The one-dimensional soft-Coulomb model of [He–H–H–H]²⁺

Three electrons on a continuous line repel by w(r) = 1/√(r² + 1), in atomic units. Fixed nuclei of charges 2, 1, 1 and 1 at x = −3.75, −1.25, 1.25 and 3.75 attract each with v(x) = −2/√((x + 3.75)² + 1) − 1/√((x + 1.25)² + 1) − 1/√((x − 1.25)² + 1) − 1/√((x − 3.75)² + 1). E is the lowest doublet, and E′ the lowest quartet. Nuclear repulsion is not included.

Bounds, including those on v and orbital energies, are rounded outwards (lower ones down, upper ones up). Gaps come from the printed numbers.

Cutting the line at ±12 with Neumann conditions can only lower E, and v ≥ −0.472 outside. With one, two or three electrons out there, their repulsion dropped and the rest bounded as below, the energy is at least −4.024 − 0.472 = −4.496, −2.291 − 2 × 0.472 = −3.235 or −3 × 0.472 = −1.416. So a lower bound for |x| < 12 holds on the whole line, up to −4.496.

At the nuclei, v(−3.75) = −2 − 1/√7.25 − 1/√26 − 1/√57.25 = −2.700, v(−1.25) = −2/√7.25 − 1 − 1/√7.25 − 1/√26 = −2.310, v(1.25) = −2/√26 − 1/√7.25 − 1 − 1/√7.25 = −2.135 and v(3.75) = −2/√57.25 − 1/√26 − 1/√7.25 − 1 = −1.832. Inside the cuts, orbitals 1 to 5 have energies of at least −2.291, −1.978, −1.738, −1.454, −1.199. Dropping w gives E ≥ −2 × 2.291 − 1.978 = −6.560.

A preliminary trial state gives E ≤ −5.34. Bazley's inequality w ≥ P[P(w + c)⁻¹P]⁻¹P − c holds for any projection P and shift c > 0. If P keeps the orbital products with energy under the cutoff −5.34 + 3c, all others stay at or above −5.34, and a finite matrix gives the bound. Projected singly, the pairs in the orbitals (1,1,2), even or odd under exchange, would trade means for harmonic means:
pair | number | ⟨w⟩ | 1/⟨1/(w + 0.1)⟩ − 0.1
(1,1) even | 1 | 0.681 | 0.599
(1,2) odd | 1.5 | 0.419 − 0.086 ≈ 0.333 | 0.294
(1,2) even | 0.5 | 0.419 + 0.086 ≈ 0.505 | 0.389
First order is about −6.560 + 0.681 + 1.5 × 0.333 + 0.5 × 0.505 ≈ −5.127. The cutoff −5.04 keeps 29 doublets and gives −5.357. The best trial state's main configurations in the first eight orbitals have these uncertified weights.
orbitals | energy | in that matrix's lowest state | in the best trial state
(1,1,2) | −2 × 2.291 − 1.978 = −6.560 | 0.5540 | 0.5391
(1,1,3) | −2 × 2.291 − 1.738 = −6.320 | 0.3604 | 0.3597
(1,1,4) | −2 × 2.291 − 1.454 = −6.036 | 0.0444 | 0.0464
(2,2,3) | −2 × 1.978 − 1.738 = −5.694 | 0.0135 | 0.0163
(1,2,4) | −2.291 − 1.978 − 1.454 = −5.723 | 0.0086 | 0.0103
(2,3,3) | −1.978 − 2 × 1.738 = −5.454 | 0.0048 | 0.0063
(1,2,5) | −2.291 − 1.978 − 1.199 = −5.468 | 0.0033 | 0.0038
all others | – | 0.0110 | 0.0181

Rayleigh–Ritz with walls at ±12 gives upper bounds, and gaps are relative to w's effect, 1.21.
c | cutoff | Neumann states | lower | upper | gap | time
0.1 | −5.04 | 29 | −5.357 | −5.340 | 1.4% | 60 ms
0.3 | −4.44 | 76 | −5.3516 | −5.3458 | 0.48% | 70 ms
0.7 | −3.24 | 289 | −5.3488 | −5.3474 | 0.12% | 0.14 s
1.5 | −0.84 | 1378 | −5.34795 | −5.34774 | 0.017% | 1.6 s
So −5.34795 ≤ E ≤ −5.34774. Removing electrons in turn (the least spin is lowest, by Lieb–Mattis) leaves [He–H–H–H]³⁺ in [−4.02383, −4.02382], costing 1.32391 to 1.32413, then [He–H–H–H]⁴⁺ in [−2.29082, −2.29081], costing 1.73300 to 1.73302.

The same method encloses the other state.
state | bound without w (inside the cuts) | main orbitals and weight | lower | upper | minus E
lowest quartet | −6.007 | (1,2,3), 83% | −5.122365 | −5.122321 | [0.225375, 0.225629]

Moving the four nuclei gives:
spacings | nuclear repulsion | that plus E | E′ − E
1.5, 1.5, 1.5 | 4w(1.5) + 3w(3) + 2w(4.5) = 3.6013 | [−2.88393, −2.88297] | [0.53508, 0.53640]
2, 2, 2 | 4w(2) + 3w(4) + 2w(6) = 2.8453 | [−2.99649, −2.99578] | [0.33653, 0.33744]
2.5, 2.5, 2.5 | 4w(2.5) + 3w(5) + 2w(7.5) = 2.338239 | [−3.00972, −3.00950] | [0.225375, 0.225629]
3, 3, 3 | 4w(3) + 3w(6) + 2w(9) = 1.9790 | [−2.9872, −2.9859] | [0.15961, 0.16123]
4, 4, 4 | 4w(4) + 3w(8) + 2w(12) = 1.5083 | [−2.9210, −2.9195] | [0.09437, 0.09605]
So along this path the total has a local minimum between (2, 2, 2) and (3, 3, 3).